Is there a gap in a qutrit chain with the moves 01 ↔ 22 and 10 ↔ 11?

Each site of an infinite chain has the states |0⟩, |1⟩, |2⟩, and H = Σhᵢ, where hᵢ acts on 2 consecutive sites as P₁ + P₂ + P₃, with orthogonal projectors on
P₁: |01⟩ − |22⟩
P₂: |10⟩ − 2|11⟩
P₃: |20⟩
Bound Δ, the infimum of the positive spectrum over all finite defects and domain walls between zero-energy states.

All bounds are rounded outwards (lower ones down, upper ones up). The percentage width comes from the printed bounds, as does the percentage after “at least”, which is rounded down.

Up to period 3, the repeating patterns on which no term acts are 0 and 12.

Upper bounds. H maps a finite defect in such patterns only to other shapes and positions of it, and any positive level among these is at least Δ. A search of hundreds of defects for low levels gave these examples:
- …000 2102 000… and …000 2112 000… form a closed class, which stays in place. On it 5H = [[6,−2], [−2,9]]. Here the lowest level is 1.
- …000 1 1212…, …000 2 2121…, …000 10 2121… and …000 220 2121… form a closed class, which stays in place. On it 10H = [[13,−5,−4,0], [−5,5,0,0], [−4,0,7,−5], [0,0,−5,15]]. Here the lowest level is at most 0.1494, a root of 5x⁴ − 20x³ + 25x² − 10x + 1.
- …000 210 1212… belongs to a closed class of 12 shapes, which stays in place. Here the lowest level is at most 0.0124243.

On 3 sites, h₁+h₂ splits the strings on which it acts into connected classes:
001 022 (and 2 more with this spectrum): [[1,−1], [−1,1]]/2, eigenvalues 0, 1
010 011 220 221: [[7,−4,−5,0], [−4,13,0,−5], [−5,0,15,0], [0,−5,0,5]]/10, characteristic polynomial 5x⁴ − 20x³ + 25x² − 10x + 1, eigenvalues 0.149, 0.474, 1.53, 1.85
012 201 222: [[1,0,−1], [0,3,−1], [−1,−1,2]]/2, characteristic polynomial (x − 1)(4x² − 8x + 1), eigenvalues (2 − √3)/2, 1, (2 + √3)/2
020 (and 3 more with this spectrum): 1
100 101 110 111 122: [[2,0,−4,0,0], [0,7,0,−4,−5], [−4,0,10,−4,0], [0,−4,−4,16,0], [0,−5,0,0,5]]/10, characteristic polynomial x(250x⁴ − 1000x³ + 1275x² − 550x + 29), eigenvalues 0, 0.0609, 0.865, 1.13, 1.94

Lower bounds. Let εₘ be the least nonzero level of m consecutive terms with open ends. Terms more than 1 apart commute, so their products are ≥ 0, and ‖h‖ ≤ 1. Squaring the block and adding its translates, as Knabe did, then gives Δ ≥ (mεₘ − 1)/(m − 1), which no length below makes positive. More flexibly, a semidefinite program makes Σᵢⱼhᵢhⱼ/(m − |i − j|) − γΣhᵢ/m + Y⊗1 − 1⊗Y ≥ 0 on the block, where Y acts on the excited states of m − 1 terms, within each class of strings that they connect. Over all translates Y cancels and only distant products are missing, so H² ≥ γH and Δ ≥ γ.
m | largest matrix | εₘ ≥ | in the class of | unknowns in Y | γ | seconds
2 | 5 | 0.0609 | 100 | 3 | fails (≈ −0.86) | 0.03
3 | 12 | 0.00927 | 1000 | 33 | fails (≈ −0.072) | 0.06
4 | 30 | 0.00927 | 21000 | 243 | 0.012360 | 0.4
5 | 75 | 0.00927 | 021000 | 1620 | 0.0124215 | 3
6 | 202 | 0.00927 | 0021000 | – | not run | 0.3

What mattered at m = 5. Each version of that inequality is limited by a worst block state (uncertified), whose products at distance 0, 1, … add up to about the best γ, in units of its energy. With Y = 0 it has ≈0, ≈0, 35, 50, 15% of its energy on successive terms (averaged over degenerate states), whereas Y forces equal shares.
version | % of its energy in the leading parts of h | products by distance | γ
Y = 0 | P₂: 64, P₁: 29, P₃: 7 | 1.000, −1.235, ≈0, ≈0, ≈0 | none
no products beyond distance 1 | P₂: 66, P₁: 25, P₃: 9 | 1.000, −1.148 | none
full | P₂: 68, P₁: 29, P₃: 3 | 1.0000, −1.0206, 0.0328, 0.0001, ≈0 | 0.0124215

So 0.0124215 ≤ Δ ≤ 0.0124243, a width of 0.023% of the upper bound. The level ε₆ ≤ 0.00928, with ≈0, ≈0, ≈0, 29, 53, 18% of its energy on successive terms (averaged over its degenerate states), lies at least 25% below Δ: the ends put it inside the bulk gap.